Free energy of non-touching loops on the square lattice

Each edge of the infinite square lattice is empty (0) or carries a bond (1). A vertex has Boltzmann weight 1 with no bond; 2 with two bonds in line; 3 with two bonds at a right angle; and is otherwise forbidden. Bound κ = lim Z^(1/N), where Z sums these weights on a rectangle of N vertices, with the outgoing edges free. The free energy per vertex is −kT ln κ.

Bounds are rounded outwards (lower ones down, upper ones up), and the gaps between them come from the printed numbers.

Let λₙ and μₙ be the growth factors of Z per row on an open strip and on a cylinder, with rows of n vertices. Building Z column by column instead uses a matrix S that is symmetric, because the weights are mirror symmetric. Rayleigh's principle for S, with half of a strip as trial vector, gives κ^(n−m) ≥ λₙ/λₘ for even m < n, and tr Sⁿ gives κⁿ ≤ μₙ for even n (Calkin–Wilf).

Each growth factor is the top eigenvalue of a transfer matrix T, in which a row stands for the n edges that lead to the next. Rows equivalent under spatial symmetry form one class. Entry (i, j) sums the weights of all rows of class j that can follow one of class i. Rows that are forbidden, or that nothing can follow, are left out.

With no vertices a row is one free edge, so λ₀ = 2.
Strip of 1, on 0, 1: T = [3 6; 6 2], so λ₁ = (5 + √145)/2 ≈ 8.5208.
Strip of 2, on 00, 01, 11: T = [5 18 18; 9 20 6; 18 12 4] has the characteristic factor x³ − 29x² − 358x + 3200, so λ₂ ≈ 36.418.
Cylinder of 2, joined both ways round, on 00, 01, 11: T = [5 0 18; 0 20 0; 18 0 4] has the characteristic factor x² − 9x − 304, so μ₂ = (9 + √1297)/2 ≈ 22.507.
Strip of 3, on 000, 001, 010, 011, 101, 111: T = [9 30 12 54 27 54; 15 29 27 66 6 18; 12 54 2 12 54 18; 27 66 6 22 18 12; 27 12 54 36 4 0; 54 36 18 24 0 8] maps (27, 24, 22, 23, 20, 22) to (4197, 3729, 3416, 3575, 3113, 3446), so 3416/22 ≤ λ₃ ≤ 3446/22. Numerically, λ₃ ≈ 155.56.
Cylinder of 3, on 000, 001, 011, 111: T = [9 0 81 0; 0 56 0 18; 27 0 40 0; 0 54 0 8] has the characteristic factor x² − 49x − 1827, so μ₃ = (49 + √9709)/2 ≈ 73.767.
Strip of 4, on 0000, 0001, 0010, 0011, 0101, 0110, 0111, 1001, 1011, 1111: T = [17 54 36 90 72 45 162 45 162 162; 27 47 81 105 93 81 180 6 54 54; 18 81 47 87 87 12 54 81 180 54; 45 105 87 166 36 36 78 36 66 36; 36 93 87 36 166 18 54 18 66 0; 45 162 24 72 36 4 24 162 108 36; 81 180 54 78 54 12 44 54 36 24; 45 12 162 72 36 162 108 4 0 36; 81 54 180 66 66 54 36 0 44 0; 162 108 108 72 0 36 48 36 0 16] maps (59, 52, 49, 51, 40, 49, 46, 47, 43, 46) to (39235, 34418, 32597, 33822, 26749, 32581, 30725, 31079, 28607, 30538), so 31079/47 ≤ λ₄ ≤ 26749/40. Numerically, λ₄ ≈ 664.72.
Cylinder of 4, on 0000, 0001, 0011, 0101, 0111, 1111: T = [17 0 180 72 0 162; 0 128 0 0 234 0; 45 0 238 36 0 36; 36 0 72 166 0 0; 0 234 0 0 80 0; 162 0 144 0 0 16] has the characteristic factor x⁴ − 437x³ + 8400x² + 9789620x − 695839504, so μ₄ ≈ 348.88.

Each eigenvalue lies between a Rayleigh quotient and the largest ratio (Tv)ᵢ/vᵢ of a positive vector (Collatz–Wielandt), and what follows uses those enclosures unrounded, or the exact values. The table skips some odd n, takes the best m, and gives the least gap so far in ln κ over the estimated entropy, Δ ≈ 0.520 per vertex.
n | m | κ ≥ | κ ≤ | gap/Δ | time
1 | 0 | 4.2603 | – | – | <0.01 s
2 | 0 | 4.2671 | 4.7442 | 20% | <0.01 s
3 | 2 | 4.2715 | – | 20% | <0.01 s
4 | 2 | 4.2723 | 4.3219 | 2.2% | <0.01 s
5 | 4 | 4.2727 | – | 2.2% | <0.01 s
6 | 4 | 4.2728 | 4.2794 | 0.30% | <0.01 s
8 | 6 | 4.27289 | 4.27389 | 0.045% | <0.01 s
10 | 8 | 4.27290 | 4.27308 | 0.0081% | 0.01 s
12 | 10 | 4.272904 | 4.272937 | 0.0015% | 0.04 s
14 | 12 | 4.2729043 | 4.2729108 | 0.00029% | 0.2 s
16 | 14 | 4.2729043 | 4.2729057 | 6.3×10⁻⁵% | 0.8 s

Parity matters here: λ₂/λ₁ = 4.2740 exceeds κ and μ₃^(1/3) = 4.194 is below κ.

Altogether 1.45229375 ≤ ln κ ≤ 1.45229409. With all weights raised to the powers 1 ∓ 0.002, μ₁₆ gives κ ≤ 4.2649513 and κ ≤ 4.2808767. As ln κ is convex in that power, chords to κ ≥ 4.2729043 bound its slope, the mean log weight per vertex: 0.93149 ≤ ⟨ln w⟩ ≤ 0.93204. So the entropy has 0.52025 ≤ ln κ − ⟨ln w⟩ ≤ 0.52081.